Band bottom of a hexagonal array of antidots with space group P6/mmm

A particle in the infinite continuum has H = −∇²/(4π²) + V. The cell is spanned by two unit vectors 120° apart and a perpendicular one of length 0.8. With centres in fractional coordinates, V = 2 in balls of radius 0.17 centred at (1/3, 2/3, 1/2) and (2/3, 1/3, 1/2); and V = 0 elsewhere. Bound its least energy E₀.

Bounds are rounded outwards (lower ones down, upper ones up), and each term in a sum's upper bound is rounded up. Percentage widths come from the printed numbers.

The balls fill f = 2×(4π/3)×0.17³/(0.8×√3/2) ≈ 0.059408 of the cell. So ⟨V⟩ ≈ 0.118816, its variance is σ² ≈ 0.22351, and 0 ≤ E₀ ≤ 0.1189. Wave vectors are listed in the reciprocal basis, so exp(2πi G·r) is periodic for integers G = (h, j, l), and |G|² = (4/3)[h² + hj + j² + 1.171875l²]. The ground state is periodic, and every wave but the constant has kinetic energy t = |G|² ≥ 4/3. Temple's bound is ⟨V⟩ − σ²/(4/3 − ⟨V⟩) ≥ −0.066, no better than min V. Capping all those t at 4/3 lowers H to 4/3 + V minus 4/3 times the projector on the constant. So E is a lower bound if 4/3 + V − E is positive, with harmonic mean at least 4/3. At E = 0.0482 that mean is 1/(0.059408/(4/3 + 1.9518) + 0.940592/(4/3 − 0.0482)) ≈ 1.33336.

The Fourier coefficients are V(G) = V f F S, where F = 3(sin x − x cos x)/x³ at x = 2π|G| × radius, and S is the mean of exp(−2πi G·r) over the centres. Let w sum |V(G)|² over a set of equivalent G, so that by Parseval the w total σ². Off the constant, H ≥ t, so by the Schur complement any E below 4/3 with Σ w/(t − E) ≤ ⟨V⟩ − E is a lower bound. Try E = 0.0575, with F and w calculated from unrounded values:

G | count | t | x | F | S | w | w/(t − 0.0575) ≤
(1, 0, 0) | 6 | 4/3 | 1.23 | 0.856 | −0.5 | 0.01551 | 0.01216
(0, 0, 1) | 2 | 1.5625 | 1.34 | 0.833 | −1 | 0.01958 | 0.01301
(1, 0, 1) | 12 | 139/48 | 1.82 | 0.706 | 0.5 | 0.02113 | 0.00745
(1, 1, 0) | 6 | 4 | 2.14 | 0.612 | 1 | 0.03173 | 0.00805
(2, 0, 0) | 6 | 16/3 | 2.47 | 0.510 | −0.5 | 0.00550 | 0.00105
(1, 1, 1) | 12 | 5.5625 | 2.52 | 0.493 | −1 | 0.04125 | 0.00750
(0, 0, 2) | 2 | 6.25 | 2.67 | 0.446 | 1 | 0.00563 | 0.00091
(2, 0, 1) | 12 | 331/48 | 2.80 | 0.405 | 0.5 | 0.00694 | 0.00102

The remaining 0.07624, or 34% of σ², has t ≥ 91/12 and adds at most 0.01014. The total, 0.06129, is under ⟨V⟩ − E ≥ 0.06131, so E₀ ≥ 0.0575, which beats 0.0482.

Now keep all waves below t = Λ, and write [g] for a function's matrix in them. Schur's bound subtracts ([V²] − [V]²)/(Λ − E) from [V]. Capping the kinetic energy at Λ replaces [V] by [1/(Λ + V − E)]⁻¹ − Λ + E, since a positive g is at least [1/g]⁻¹. Either way, E is a lower bound if t plus that matrix has no eigenvalue below E.

waves | Λ | Ritz (upper) | Schur | capped | width/(⟨V⟩ − E₀) | time
1 | 4/3 | 0.119 | −0.044 | 0.048 | 191% | 11 ms
21 | 4 | 0.093 | 0.064 | 0.072 | 57% | 5 ms
47 | 6.90 | 0.0836 | 0.0769 | 0.0777 | 16% | 9 ms
149 | 14.1 | 0.0822 | 0.0798 | 0.0800 | 5.9% | 37 ms
393 | 26.9 | 0.08198 | 0.08093 | 0.08097 | 2.7% | 0.3 s
977 | 148/3 | 0.08168 | 0.08131 | 0.08132 | 0.97% | 2.3 s

So 0.08132 ≤ E₀ ≤ 0.08168. The table's percentages take ⟨V⟩ − E₀ as 0.037136. From 149 waves on, the width falls about as Λ^−1.4. The Ritz state has kinetic energy 0.026, and 2.8% of its weight in the balls, which fill 5.9%.

Second-order perturbation theory has Σw/t ≈ 0.01163 + 0.01253 + 0.00730 + 0.00793 + 0.00103 + 0.00742 + 0.00090 + 0.00101, plus at most 0.01006. Its energy, in [0.0590, 0.0691], is provably too low.

At other strengths:

V scaled by | ⟨V⟩ | capped, one wave | E₀ from 393 waves
−1 | −0.1188 | −0.8525 | [−0.2074, −0.2036]
0.25 | 0.0297 | 0.0218 | [0.02663, 0.02673]
1 | 0.1188 | 0.0482 | [0.08097, 0.08198]
4 | 0.4753 | 0.0683 | [0.1644, 0.1706]